A moment bootstrap for the periodic Anderson model on the honeycomb lattice at n = 7/6

Spin-½ electrons move on an infinite two-dimensional lattice with sites A and B in each cell. Each site i also has a second orbital, labelled i′. Each cell's bonds, with the far end's cell offset in brackets, are A–B, B–A(1,0), B–A(0,1). Each site has three bonds.

  H = −Σ_bonds t T_ij + Σ_sites [U₂ d_i′ − v T_ii′],

with T_ij = Σ_σ (c†_iσ c_jσ + h.c.), n_i = n_i↑ + n_i↓ and d_i = n_i↑ n_i↓. Here t = 1, U₂ = 4 and v = 1.5. There are n = 7/6 electrons per site, or 7/3 per cell, and e is the ground-state energy per site. Which families of operators raise the lower bound on e most?

Bounds on e are rounded outwards (lower ones down, upper ones up). Gaps and percentages come from the rounded bounds.

For any operators O_a, the matrix ⟨O_a† O_b⟩ is positive semidefinite. The expectation values (moments) of a ground state averaged over the symmetries of H obey this. So the least energy of all symmetric moments that do, and that have the given density, is a lower bound, which a sum of squares certifies. Sites are named by position, so B10 is site B of cell (1,0). The equations of motion
  [c↑(A11), H] = −[c↑(B01) + c↑(B10) + c↑(B11)] − 1.5 c↑(A11′),
  [c↑(A00′), H] = −1.5 c↑(A00) + 4 n↓(A00′) c↑(A00′)
suggest which O to try.

Positive density matrices on single bonds, kept throughout, give e ≥ −3.6891. At that optimum the amplitudes g = ⟨c†_i↑ c_j↑⟩ around the unprimed orbital of a site, with j = i′ included, have Σg² = 3 × 0.4225² + 0.1957² ≈ 0.574, above Pauli's limit ⟨n↑⟩(1 − ⟨n↑⟩) = 0.448 × 0.552 ≈ 0.247. Operators are taken from windows: those of radius 0 and 1, counted in bonds, around the sites A00 B00 hold 2 and 6 sites. Taking as O every c_i and c†_i in the largest window gives −2.7858. That optimum has Σg² = 3 × 0.210² + 0.254² ≈ 0.197. The orbital is empty, spin up, spin down or doubly occupied with probabilities 0.304, 0.2895, 0.2895 and 0.117, for which Cauchy–Schwarz allows 0.2895(√0.304 + √0.117)² ≈ 0.231. Adding all on-site c†cc gives −2.7297.

Upper bounds come from trial states. Uncorrelated sites, filled at random so as to minimize just the on-site terms, have energy about −1.6660. A Hartree–Fock state with no appreciable local spins and about equal densities on all sites gives e ≤ −2.6026. Separate strips holding 5/6 of the bonds, in matrix-product states of bond dimension 50, give e ≤ −2.5111. A gap is the distance from a lower bound to −2.6026, relative to the energy −1.6660 + 2.6026 = 0.9366 gained over the uncorrelated sites.

Each round now tries every remaining family and keeps the best. One-site operators fill the window of radius 1, and the others that of radius 0, which has 1 bond. Here a pair i, j is a bond; ñ_i = n_i − 1; b_iσ = (2n_i,−σ − 1)c_iσ; S is the spin. Adjoints and all spin components are included, and an index may be primed. A ground state also has ⟨[H, O]⟩ = 0, which is tried for number-conserving O of low degree whose equation needs no new moments. Each entry is the rise of the rounded lower bound, in percent of the distance 0.1271 from −2.7297 to the upper bound, and 0 stands for anything under 0.05.
family | new moments at first | round 1 | round 2 | round 3
{n_i, n_i², S_i S_i′, c†_i c_i′, S_i, c†_i c_j} | 144 | 0 | 0 | 0
{c_i c_i, c_i c_j} | 37 | 0 | 0 | 0
ñ_i c_j | 78 | 0.5 | 0.2 | 0.1
S_i c_j | 94 | 1.1 | 0.5 | kept
c†_i c_j c_j | 78 | 0 | 0.2 | 0.1
S_i S_j | 0 | 0 | 0 | 0
ñ_i ñ_j | 0 | 0 | 0 | 0
{c†_i b_j, b†_i b_j} | 0 | 0 | 0 | 0
S_i b_j | 94 | 0.6 | 0.3 | 0.3
ñ_i b_j | 78 | 0.1 | 0.2 | 0.1
⟨[H, O]⟩ = 0 | 0 | 4.5 | kept | kept

In the ladder each row adds to those above it. The last columns are some uncertified means at one optimum. Sums and limits use their unrounded values.
added | moments | largest matrix | seconds for this solve alone | lower bound | gap | d_i′ | T_ii′ | T_ij | Σg² | its Cauchy–Schwarz limit
bonds only | 512 | 36 | 0.9 | −3.6891 | 116% | 0.005 | 0.783 | 1.690 | 0.574 | 0.247
c_i | 521 | 36 | 0.8 | −2.7858 | 20% | 0.0003 | 1.016 | 0.841 | 0.197 | 0.231
on-site c†cc | 686 | 60 | 1 | −2.7297 | 14% | 0.007 | 0.980 | 0.858 | 0.198 | 0.244
⟨[H, O]⟩ = 0 | 686 | 60 | 1 | −2.7240 | 13% | 0.008 | 0.990 | 0.846 | 0.196 | 0.245
S_i c_j | 780 | 68 | 2 | −2.7234 | 13% | 0.008 | 0.990 | 0.846 | 0.195 | 0.245
S_i b_j | 866 | 76 | 3 | −2.7230 | 13% | 0.008 | 0.990 | 0.846 | 0.195 | 0.245
all the others at once | 1403 | 100 | 3 | −2.7228 | 13% | 0.008 | 0.990 | 0.846 | 0.195 | 0.245
A spin with three neighbours has Σ_j S_i·S_j ≥ −1.25. In the row 'bonds only', the unprimed orbital of a site holds a spin with probability 0.496, which allows −0.620, yet the sum is −0.799. The later rows respect this to 0.01 on that orbital.

From the bound −2.7230 after round 3, leaving out c_i costs 0.3273; on-site c†cc costs 0.0369; ⟨[H, O]⟩ = 0 costs 0.0049; S_i c_j costs 0.0006; S_i b_j costs 0.0004.

The gap 0.1202 of the best bound splits among the terms of H by the difference of their uncertified means:
term | coefficient per site | mean in the bound | in the best trial state | part of the gap
d_i′ | 4 | 0.0077 | 0.0224 | 0.059
T_ii′ | −1.5 | 0.9897 | 0.9755 | 0.021
T_ij | −1.5 | 0.8459 | 0.8193 | 0.040

Result: −2.7228 ≤ e ≤ −2.6026, a gap of 13%.